Stability against breakup of charges (+2, +3, −2, −2) of masses (5, 1, 1, 1) in a plane

Four point charges move in a continuous plane, with H = Σ pᵢ²/2mᵢ + Σᵢ<ⱼ qᵢqⱼ/rᵢⱼ and ħ = 1. Particles 1 to 4 have charges +2, +3, −2, −2 and masses 5, 1, 1, 1. E is the bottom of the spectrum, at zero total momentum, with identical particles symmetric in space. Labels such as 13 name groups of particles. Is there a bound state, and by how much?

All bounds are rounded outwards (lower ones down, upper ones up), with T and the required −V rounded up. Percentages come from the printed numbers and, except the first trial function's, are rounded down.

By the HVZ theorem the continuum starts at the lowest breakup into two fragments. A trial energy proves binding only against lower bounds on those. A fragment with no attraction counts as 0, and a pair with attraction −g/r and ν = 1/mᵢ + 1/mⱼ has −2g²/ν. Triples are bounded below by a verified local energy (Barta) or by their pairs. Upper bounds come from Gaussians or from their own breakups. Rounded outwards:
13, 14: g = 4, ν = 1.2, energy [−26.667, −26.666]
23, 24: g = 6, ν = 2, energy −36
123, 124: [−36.055, −36.000], not shown to be below its pair 23
134: [−29.919, −29.717], at least 11% below its pair 13
234: [−49.163, −48.904], at least 35% below its pair 23

The breakups, up to symmetry, are:
fragments | their charges | energy
13 + 24 | 0, +1 | [−62.667, −62.666]
234 + 1 | −1, +2 | [−49.163, −48.904]
123 + 4 | +3, −2 | [−36.055, −36.000]
134 + 2 | −2, +3 | [−29.919, −29.717]
12 + 34 | +5, −4 | 0
The lowest is 13 + 24.

A first trial function is exp(−Σ aᵢⱼrᵢⱼ²), with a₁₃ = a₁₄ = 7.1, a₂₃ = a₂₄ = 6.3 and the rest zero. Its kinetic energy is Σaν ≈ (2 × 7.1 × 1.2 + 2 × 6.3 × 2) ≈ 42.2. Each ⟨1/r⟩ is √(2π/Ω), where Ω is the pair's resistance in a network of conductances aᵢⱼ: Ω₁₂ = 0.1498, Ω₁₃ = Ω₁₄ = 0.1077, Ω₂₃ = Ω₂₄ = 0.1167, Ω₃₄ = 0.1493. The potential energy is 6 × 6.476 − 8 × 7.638 − 12 × 7.338 + 4 × 6.487 ≈ −84.4. The total, about −42.2, is 33% short of −62.667.

Sums of such Gaussians, symmetrized and with every aᵢⱼ locally optimized as a random search adds terms, under a growing cap on their widths, give in ball arithmetic the upper bounds U. Margins are relative, and rounded down.
Gaussians | U | margin below −62.667 | seconds
1 | −50.2 | −19.9% | 0.03
3 | −61.8 | −1.39% | 0.09
8 | −67.3 | 7.39% | 0.3
20 | −68.876 | 9.90% | 1
60 | −69.167 | 10.3% | 2.8
200 | −69.192 | 10.4% | 13

U first passes −62.667 with eight Gaussians. The system is bound, by at least 6.52. A separate splitting of H into triples gives E ≥ −81.91, so the binding energy is at most 19.3.

In the last trial state (⟨1/r⟩ is rounded so as to raise the energy, and ⟨r⟩ is uncertified):
pairs | qᵢqⱼ | ⟨1/r⟩ | ⟨r⟩ | ⟨r⟩ of the pair alone
12 | +6 | 5.1844 | 0.281 | –
13, 14 | −4 | 9.8428 | 0.212 | 0.150
23, 24 | −6 | 9.4625 | 0.220 | 0.167
34 | +4 | 5.7007 | 0.281 | –
Its potential energy is thus V ≤ −138.38, and its kinetic energy is found to be T ≤ 24.306/m₁ + 21.333/m₂ + 21.500/m₃ + 21.500/m₄. For other masses the same state, best dilated, gives E ≤ −V²/(4T). That proves binding if it's below each breakup whose fragments don't have opposite charges, since a 1/r tail binds any that do. For example:
change | T | E ≤ | those breakups ≥ | verdict
m₁ × 0.8 | 70.410 | −67.99 | −61.60 (13 + 24) | bound
m₁ × 1.25 | 68.222 | −70.17 | −63.59 (13 + 24) | bound
m₂ × 0.8 | 74.528 | −64.23 | −58.67 (13 + 24) | bound
m₂ × 1.25 | 64.928 | −73.73 | −66.67 (13 + 24) | bound
m₃ × 0.8 | 74.570 | −64.19 | −58.67 (14 + 23) | bound
m₃ × 1.25 | 64.895 | −73.76 | −68.00 (13 + 24) | bound
m₃ and m₄ × 0.8 | 79.945 | −59.88 | −54.07 (13 + 24) | bound
m₃ and m₄ × 1.25 | 60.595 | −79.00 | −72.00 (13 + 24) | bound
At the original masses it's enough that −V ≥ 131.71 > √(4 × 69.195 × 62.667). The repulsions add up to at most 53.91 and can only raise thresholds, so they could all be 12% stronger.